H₆⁵⁺ as a triangle with its edges' midpoints, lowest π state: a lower bound from the local energy, built term by term

An electron moves around these fixed nuclei, with positions (x, y, z) in bohr:
  1: charge 1 at (3.23, 0, 0)
  2: charge 1 at (−1.62, 2.8, 0)
  3: charge 1 at (−1.62, −2.8, 0)
  4: charge 1 at (0.81, 1.4, 0)
  5: charge 1 at (−1.62, 0, 0)
  6: charge 1 at (0.81, −1.4, 0)
E is the lowest level that is odd in z. In atomic units, without the constant repulsion between the nuclei, H = −∇²/2 + V, where V is the sum over the nuclei of −(charge)/(distance from the nucleus). The lowest such state is χ = z times a positive function, as it has no nodes beyond those that its symmetry forces. Since ∇²χ = 0, ∇²(χf) = χΔf, where Δf = ∇²f + 2∇χ·∇f/χ.
A variational calculation with many Gaussians gives E ≈ −1.5363 (computed). The task is to prove a lower bound without a basis set.

Terms that are alike share a coefficient, and are written as sums:
  Σ is over all the nuclei
  Σ_A is over nuclei 1, 2 and 3
  Σ_B is over nuclei 4, 5 and 6
  Σ_K is over the pairs (1, 4), (1, 6), (2, 4), (2, 5), (3, 5) and (3, 6), 2.8 apart
  Σ_L is over the pairs (4, 5), (4, 6) and (5, 6), 2.8 apart
  Σ_T is over the triples (1, 4, 6), (2, 4, 5) and (3, 5, 6)
  Σ_U is over the triple (4, 5, 6)
Inside a sum, a, b and d are the electron's distances from the first, second and third nucleus. So |∇a| = 1 and Δa = 4/a, and c = ∇a·∇b is the cosine of the angle between the directions to the two nuclei. Also r² = x² + y² + z².

The local energy of φ = χ exp(−S) is
  W = Hφ/φ = V + ΔS/2 − |∇S|²/2.
For any state ψ of this symmetry, integration by parts gives ⟨ψ|H − W|ψ⟩ = ∫|∇ψ − ψ∇φ/φ|²/2 ≥ 0, so E ≥ inf W (Barta's inequality). Here S must be finite inside the region. It may have cusps, but no kink across a surface, which would add a delta function to W. W is concave in the coefficients of S, so optimizing them is a convex problem with one constraint for each configuration, and only a few constraints are active. Adding a multiple of f to S changes W at the rate Δf/2 − ∇S·∇f. It can raise the best bound by at most its coefficient times the sum of these rates, weighted by the active constraints' Lagrange multipliers. Limits are for ε → 0⁺. Where W diverges, the constraint is that its leading coefficient is not negative, and the rates are those of that coefficient. The rates use the printed coefficients. Multipliers and optimized values are only computed. The multipliers add up to 1, apart from those where W diverges, and negligible ones are left out. “Proved” means that W ≥ the bound was verified for all configurations by interval arithmetic on boxes, with 1/r as a coordinate far away, and with each pole bounded through its coefficient. Proved bounds are rounded down, and the gaps and their percentages come from the bounds and E as printed.

Start with S = α Σ_A(a) + β Σ_B(a), a product of orbitals on all the nuclei. W's poles at the nuclei must not be negative, so α ≥ 1/2 and β ≥ 1/2. But far away all the ∇a are parallel, so |∇S|² tends to at least 9, and the best bound is only −9/2. S needs each cusp only near its own nucleus.

Each new term comes from a scan of simple ones, with additive constants sized from the variational calculation. Every candidate in turn is added, with all the coefficients roughly optimized, and one is picked by how close its bound comes to the computed E, with a penalty for a long formula. The other candidates shown are sampled afterwards, favouring those that gain, but leaving out any that beat it or nearly tie. Pairs of the candidates shown are tried too, though some may be skipped. A pair is kept only if it looks clearly better than those tried that include the term picked and have no tiny coefficient. The search also tries dropping a term that it added earlier, or changing any additive constant in it. These tries are reported only when they are adopted.

Round 1. About 130 candidates are tried for a term γf, including these:
  f = Σ_B(ln(5 + a)), Δf = Σ_B(4/(a(5 + a)) − 1/(5 + a)²).
  f = ln(Σ(1/(10 + a)⁴)), for which, with m for the sum, ∇m = Σ((−4/(10 + a)⁵)∇a), Δm = Σ(20/(10 + a)⁶ − 16/(a(10 + a)⁵)) and Δf = Δm/m − |∇m|²/m².
  f = ln(0.5 Σ_A(exp(−0.6a)) + Σ_B(exp(−0.6a))).
  f = √(10 + r²), Δf = 5/√(10 + r²) − r²/((10 + r²)√(10 + r²)).
  f = Σ_L((a − b)⁴), Δf = Σ_L(16(a − b)³/a − 16(a − b)³/b + 24(1 − c)(a − b)²).
  f = Σ_L((a − b)²), Δf = Σ_L(20 − 8a/b − 8b/a − 4c).
  f = Σ_U(abd/(a + b + d)³).
With all the coefficients optimized again:
  f | best γ | bound
  Σ_B(ln(5 + a)) | 8.8 | −1.683
  ln(Σ(1/(10 + a)⁴)) | −3.7 | −1.597
  ln(0.5 Σ_A(exp(−0.6a)) + Σ_B(exp(−0.6a))) | −1.2 | −1.561
  √(10 + r²) | −2.0 | −1.655
  Σ_L((a − b)⁴) | −0.0062 | −2.016
  Σ_L((a − b)²) | −0.038 | −1.879
  Σ_U(abd/(a + b + d)³) | 13 | −1.899
Keep ln(0.5 Σ_A(exp(−0.6a)) + Σ_B(exp(−0.6a))), so that S = α Σ_A(a) + β Σ_B(a) + γ ln(0.5 Σ_A(exp(−0.6a)) + Σ_B(exp(−0.6a))).
With γ = −1.23, β = 0.08 and α = 0.176, E ≥ −1.562 is proved, which leaves a gap of 0.026 to the computed E.
At the optimum, the active constraints are:
  (1) (0.01, 0, 1.56), 2.2 from nuclei 4 and 6: multiplier 0.76
  (2) (4.4, 0, 0), 1.2 from nucleus 1: multiplier 0.24

Round 2. About 110 candidates are tried for a term δf, including these:
  f = √(5 + r²), Δf = 5/√(5 + r²) − r²/((5 + r²)√(5 + r²)).
  f = ln(Σ(exp(−0.5a))), for which, with m for the sum, ∇m = Σ((−0.5 exp(−0.5a))∇a), Δm = Σ((0.25 − 2/a) exp(−0.5a)) and Δf = Δm/m − |∇m|²/m².
  f = Σ_K(ab/(a + b)), Δf = Σ_K(4a/(b(a + b)) + 4b/(a(a + b)) + 2c/(a + b) − 2a(3 + c)/(a + b)² − 2b(3 + c)/(a + b)² + 4ab(1 + c)/(a + b)³).
  f = Σ_A(ln(10 + a²)), Δf = Σ_A(10/(10 + a²) − 4a²/(10 + a²)²).
  f = ln(Σ(1/(5 + a)⁴)), for which, with m for the sum, ∇m = Σ((−4/(5 + a)⁵)∇a), Δm = Σ(20/(5 + a)⁶ − 16/(a(5 + a)⁵)) and Δf = Δm/m − |∇m|²/m².
  f = Σ_A(ln(1 + a²)), Δf = Σ_A(10/(1 + a²) − 4a²/(1 + a²)²).
The rates are left out, because not all their weighted sums are reliable.
With all the coefficients optimized again:
  f | best δ | bound
  √(5 + r²) | 0.32 | −1.5458
  ln(Σ(exp(−0.5a))) | −0.34 | −1.5581
  Σ_K(ab/(a + b)) | −0.051 | −1.5606
  Σ_A(ln(10 + a²)) | 0.18 | −1.5571
  ln(Σ(1/(5 + a)⁴)) | 0.35 | −1.5568
  Σ_A(ln(1 + a²)) | −0.11 | −1.5586
Keep √(5 + r²), so that S = α Σ_A(a) + β Σ_B(a) + γ ln(0.5 Σ_A(exp(−0.6a)) + Σ_B(exp(−0.6a))) + δ√(5 + r²).
With δ = 0.3, γ = −1.4, β = −0.023 and α = 0.156, E ≥ −1.5462 is proved, which leaves a gap of 0.0099.
At the optimum, the active constraints are:
  (1) (1.17, 0, 1.97), 2.4 from nuclei 4 and 6: multiplier 0.55
  (2) (1.6, 2.6, 0), 1.4 from nucleus 4: multiplier 0.29
  (3) (1, 0, 0), 1.4 from nuclei 4 and 6: multiplier 0.16

Round 3. About 110 candidates are tried for a term ηf, including these:
  f = ln(Σ(1/(2 + a²))), for which, with m for the sum, ∇m = Σ((−2a/(2 + a²)²)∇a), Δm = Σ(8a²/(2 + a²)³ − 10/(2 + a²)²) and Δf = Δm/m − |∇m|²/m².
  f = √(10 + r²).
  f = ln(0.7 Σ_A(exp(−a)) + Σ_B(exp(−a))).
  f = Σ_K((a − b)²/(a + b)²), Δf = Σ_K(8(a − b)/(a(a + b)²) − 8(a − b)/(b(a + b)²) + 4(1 − c)/(a + b)² − 8(a − b)²/(a(a + b)³) − 8(a − b)²/(b(a + b)³) + 12(1 + c)(a − b)²/(a + b)⁴).
  f = (x³ − 3xy²)/(5 + r²)³, Δf = −66x³/(5 + r²)⁴ + 198xy²/(5 + r²)⁴ + 48r²x³/(5 + r²)⁵ − 144r²xy²/(5 + r²)⁵.
With all the coefficients optimized again:
  f | rates at (1), (2), (3) | weighted sum | best η | bound
  ln(Σ(1/(2 + a²))) | 0.145, 0.0815, −0.500 | 0.023 | 0.085 | −1.5442
  √(10 + r²) | −0.00252, −0.327, 0.644 | 0.0068 | 0.083 | −1.5457
  ln(0.7 Σ_A(exp(−a)) + Σ_B(exp(−a))) | 0.24, 0.022, −0.71 | 0.025 | 0.13 | −1.5430
  Σ_K((a − b)²/(a + b)²) | 0.16, 0.15, −0.24 | 0.093 | 0.0035 | −1.5455
  (x³ − 3xy²)/(5 + r²)³ | −0.0023, 0.0083, −0.025 | −0.0029 | −0.51 | −1.5447
Keep ln(0.7 Σ_A(exp(−a)) + Σ_B(exp(−a))), so that S = α Σ_A(a) + β Σ_B(a) + γ ln(0.5 Σ_A(exp(−0.6a)) + Σ_B(exp(−0.6a))) + δ√(5 + r²) + η ln(0.7 Σ_A(exp(−a)) + Σ_B(exp(−a))).
With η = 0.13, δ = 0.37, γ = −1.77, β = −0.056 and α = 0.132, E ≥ −1.5432 is proved, which leaves a gap of 0.0069.
At the optimum, the active constraints are:
  (1) (1.5, 0, 1.9), 2.5 from nuclei 4 and 6: multiplier 0.52
  (2) (0.9, 1.3, 1.7), 1.7 from nucleus 4: multiplier 0.32
  (3) (1.4, 2.4, 0), 1.2 from nucleus 4: multiplier 0.08
  (4) (0.8, 0.6, 0), 0.80 from nucleus 4: multiplier 0.08

Round 4. About 110 candidates are tried for a term ζf, including these:
  f = z²/(1 + r²)², Δf = 6/(1 + r²)² − 36z²/(1 + r²)³ + 24r²z²/(1 + r²)⁴.
  f = Σ_A(a²/(2 + a)), Δf = Σ_A(10/(2 + a) − 8a/(2 + a)² + 2a²/(2 + a)³).
  f = ln(Σ(a)), for which, with m for the sum, ∇m = Σ((1)∇a), Δm = Σ(4/a) and Δf = Δm/m − |∇m|²/m².
  f = ln(2 Σ_A(exp(−0.5a)) + Σ_B(exp(−0.5a))).
  f = Σ_T(ln(a² + b² + d²)).
  f = Σ_T(abd/(a + b + d)³).
With all the coefficients optimized again:
  f | rates at (1), (2), (3), (4) | weighted sum | best ζ | bound
  z²/(1 + r²)² | 0.010, 0.013, 0.039, 0.75 | 0.072 | 0.017 | −1.5423
  Σ_A(a²/(2 + a)) | −0.096, −0.058, −0.36, 1.6 | 0.031 | 0.094 | −1.5414
  ln(Σ(a)) | −0.048, −0.038, −0.072, 0.38 | −0.012 | −0.043 | −1.5427
  ln(2 Σ_A(exp(−0.5a)) + Σ_B(exp(−0.5a))) | 0.063, 0.052, −0.0025, −0.48 | 0.011 | 0.014 | −1.5429
  Σ_T(ln(a² + b² + d²)) | −0.28, −0.26, −0.55, 2.2 | −0.097 | −0.0031 | −1.5428
  Σ_T(abd/(a + b + d)³) | −0.0059, −0.0040, 0.0046, 0.057 | 0.00058 | no gain (meaning under about 1% of what is left to gain)
Keep Σ_A(a²/(2 + a)), so that S = α Σ_A(a) + β Σ_B(a) + γ ln(0.5 Σ_A(exp(−0.6a)) + Σ_B(exp(−0.6a))) + δ√(5 + r²) + η ln(0.7 Σ_A(exp(−a)) + Σ_B(exp(−a))) + ζ Σ_A(a²/(2 + a)).
With ζ = 0.09, η = 0.17, δ = 0.33, γ = −1.885, β = −0.057 and α = 0.0586, E ≥ −1.5415 is proved, which leaves a gap of 0.0052.
At the optimum, the active constraints are:
  (1) (1.4, 0, 2.1), 2.6 from nuclei 4 and 6: multiplier 0.42
  (2) (1.1, 0.1, 0), 1.3 from nucleus 4: multiplier 0.25
  (3) (3.2, 0, 1.7), 1.7 from nucleus 1: multiplier 0.14
  (4) (0.7, 1, 2.1), 2.1 from nucleus 4: multiplier 0.11
  (5) (4.5, 0, 0), 1.3 from nucleus 1: multiplier 0.08

Round 5. About 90 candidates are tried for a term κf, including these:
  f = Σ_K(ln(a + b)), Δf = Σ_K(4/(a(a + b)) + 4/(b(a + b)) − 2(1 + c)/(a + b)²).
  f = ln(Σ(1/(1 + a)²)), for which, with m for the sum, ∇m = Σ((−2/(1 + a)³)∇a), Δm = Σ(6/(1 + a)⁴ − 8/(a(1 + a)³)) and Δf = Δm/m − |∇m|²/m².
  f = ln(1 + r²), Δf = 10/(1 + r²) − 4r²/(1 + r²)².
  f = z²/(1 + r²), Δf = 6/(1 + r²) − 18z²/(1 + r²)² + 8r²z²/(1 + r²)³.
  f = z²/(1 + r²)².
With all the coefficients optimized again:
  f | rates at (1), (2), (3), (4), (5) | weighted sum | best κ | bound
  Σ_K(ln(a + b)) | −0.469, 1.93, −0.748, −0.471, −1.15 | 0.037 | 0.0043 | −1.5413
  ln(Σ(1/(1 + a)²)) | 0.17, −0.43, 0.16, 0.18, 0.23 | 0.025 | no gain
  ln(1 + r²) | −0.29, 1.4, −0.38, −0.28, −0.46 | 0.11 | 0.0043 | −1.5411
  z²/(1 + r²) | −0.18, 1.4, 0.051, −0.23, 0.14 | 0.27 | 0.0083 | −1.5405
  z²/(1 + r²)² | 0.012, 0.61, 0.011, 0.0079, 0.0066 | 0.16 | 0.013 | −1.5401
Keep z²/(1 + r²)², so that S = α Σ_A(a) + β Σ_B(a) + γ ln(0.5 Σ_A(exp(−0.6a)) + Σ_B(exp(−0.6a))) + δ√(5 + r²) + η ln(0.7 Σ_A(exp(−a)) + Σ_B(exp(−a))) + ζ Σ_A(a²/(2 + a)) + κz²/(1 + r²)².
With κ = 0.013, ζ = 0.1, η = 0.15, δ = 0.364, γ = −1.844, β = −0.0663 and α = 0.0514, E ≥ −1.5402 is proved, which leaves a gap of 0.0039.

In all, S = 0.0514 Σ_A(a) − 0.0663 Σ_B(a) − 1.844 ln(0.5 Σ_A(exp(−0.6a)) + Σ_B(exp(−0.6a))) + 0.364√(5 + r²) + 0.15 ln(0.7 Σ_A(exp(−a)) + Σ_B(exp(−a))) + 0.1 Σ_A(a²/(2 + a)) + 0.013z²/(1 + r²)²
gives E ≥ −1.5402. The gap is 0.25% of the binding energy, −E.